Can H₆⁵⁺ as a flat double fork hold together at any size?

Nucleus 1 (charge 1) is at (0,0,0.4a); nucleus 2 (charge 1) is at (0,0,−0.4a); nuclei 3,4 (charge 1) are at height z = a, 0.5a from the z axis, at azimuths 0° and 180°; nuclei 5,6 (charge 1) are at height z = −a, 0.5a from the z axis, at azimuths 0° and 180°. They are held fixed. An electron in ℝ³, at distances r₁, …, r₆ from them, has H = −½Δ − 1/r₁ − … − 1/r₆ in atomic units. Does its ground energy E(a), plus the nuclear repulsion, ever fall below hydrogen's −0.5? If the charges are multiplied by t, below which t* does some size fall under the scaled atom's −0.5t²?

Bounds are rounded outwards (lower ones down, upper ones up), with coefficients of −1/a² rounded up and sizes after "up to" rounded down. The gap comes from the printed bounds.

The point group D₂h makes the sites within {1,2} and {3–6} equivalent. The repulsion is u/a with u = 4/0.781 + 1/0.8 + 2/1 + 4/1.49 + 2/2 + 2/2.24, which with exact distances is between 12.9 and 13.0. So H₆⁵⁺ can be bound only where B = a(−0.5 − E) exceeds u.

Large a. For any vector field F, ‖∇ψ + Fψ‖² ≥ 0 shows that E is above the least value of W = potential + ½div F − ½F². Take F radial, of size Z(1 − r²/(0.39a)²), within 0.39a of each nucleus Z, and zero elsewhere. There the other charges Z′, at distances xa, attract by at most Φ/a + Gr/a², with Φ = Σ Z′/x and G = Σ Z′/(x(x − 0.39)). So W ≥ −Z²/2 − Φ/a − Gr/a² + (Z²r²/2 − 2Zr)/(0.39a)². Minimizing over r leaves −Z²/2 − Φ/a − (2 + 0.1521G/Z)²/(0.3042a²). Outside, W is harmonic, and it jumps up on leaving a sphere, so it is no lower. With exact distances and Φ and G rounded up, E is above the least of these:
site 1: Φ = 2/0.781 + 1/0.8 + 2/1.49 ≈ 5.16 and G = 2/(0.781×0.391) + 1/(0.8×0.41) + 2/(1.49×1.10) ≈ 10.83, giving −0.5 − 5.16/a − 43.8/a²;
site 3: Φ = 1/0.781 + 1/1 + 1/1.49 + 1/2 + 1/2.24 ≈ 3.91 and G = 1/(0.781×0.391) + 1/(1×0.61) + 1/(1.49×1.10) + 1/(2×1.61) + 1/(2.24×1.85) ≈ 6.08, giving −0.5 − 3.91/a − 28.2/a².

Small a. E rises with a (Lieb–Simon) from the united atom's −18, so B ≤ u up to a = 12.9/17.5 ≥ 0.73. Birman–Schwinger floors carry that on. They keep 3 shells of Sturmians a site, and overstate the attraction by giving all later shells the next one's strength, 1/4:
E(0.73) ≥ −6.4 covers a ≤ 12.9/5.9, so up to 2.1.
E(2.1) ≥ −3.28 covers a ≤ 12.9/2.78, so up to 4.6.
E(4.6) ≥ −2.55 covers a ≤ 12.9/2.05, so up to 6.2.
From 6.2 on, the large-a formula gives B ≤ 12.3 ≤ 12.9. So no size of this H₆⁵⁺ is bound. With 1 and 2 shells the steps only get to 2.2 and 4.2. It takes 3 steps with 3 shells (40 ms) and 3 steps with 4 shells (60 ms).

Charges times t, at size a/t, have t² times the energy and t³ times the repulsion, so t* = sup B/u. (Below it the cluster beats one atom and bare nuclei, though it may still break up in other ways.) The floors below use 15 shells, or where starred Neumann bracketing with a sphere around each nucleus. Between rows E rises, and a²E lies above its chord, being a minimum of functions linear in a. That gives a ceiling on B throughout the stretch from the row before. The last column, from Gaussians, is uncertified.
a | E ≥ | B ≤ | B ≤, throughout | B ≈
0.6 | −7.156 | 4.00 | 4.30 | 3.99
1.2 | −4.527 | 4.84 | 4.84 | 4.83
1.8 | −3.374 | 5.18 | 5.18 | 5.17
2.4 | −2.719 | 5.33 | 5.33 | 5.32
3 | −2.296 | 5.39 | 5.39 | 5.38
3.6 | −2.001 | 5.41 | 5.42 | 5.39
4.8 | −1.620 | 5.38 | 5.44 | 5.35
6 | −1.391 | 5.35 | 5.40 | 5.29
7.2 | −1.242 | 5.35 | 5.38 | 5.23
9.6 | −1.070 | 5.48 | 5.51 | 5.18
12 | −0.9803 | 5.77 | 5.77 | 5.16
14.4 | −0.9309 | 6.21 | 6.21 | 5.16
18 | −0.8920 | 7.06 | 7.06 | 5.16
24 | −0.7882* | 6.92 | 7.21 | 5.16
Beyond 24, the large-a formula gives B ≤ 6.99. At a = 3.6 a Sturmian trial function has E ≤ −1.993, so B reaches 5.37. The ceiling 7.21 comes from 18 ≤ a ≤ 24, where B is really about 5.16, so most of the slack there is in the floors. So 5.37/13 ≤ t* ≤ 7.21/12.9, or t* is in [0.413, 0.559], a gap of 35% of the lower end.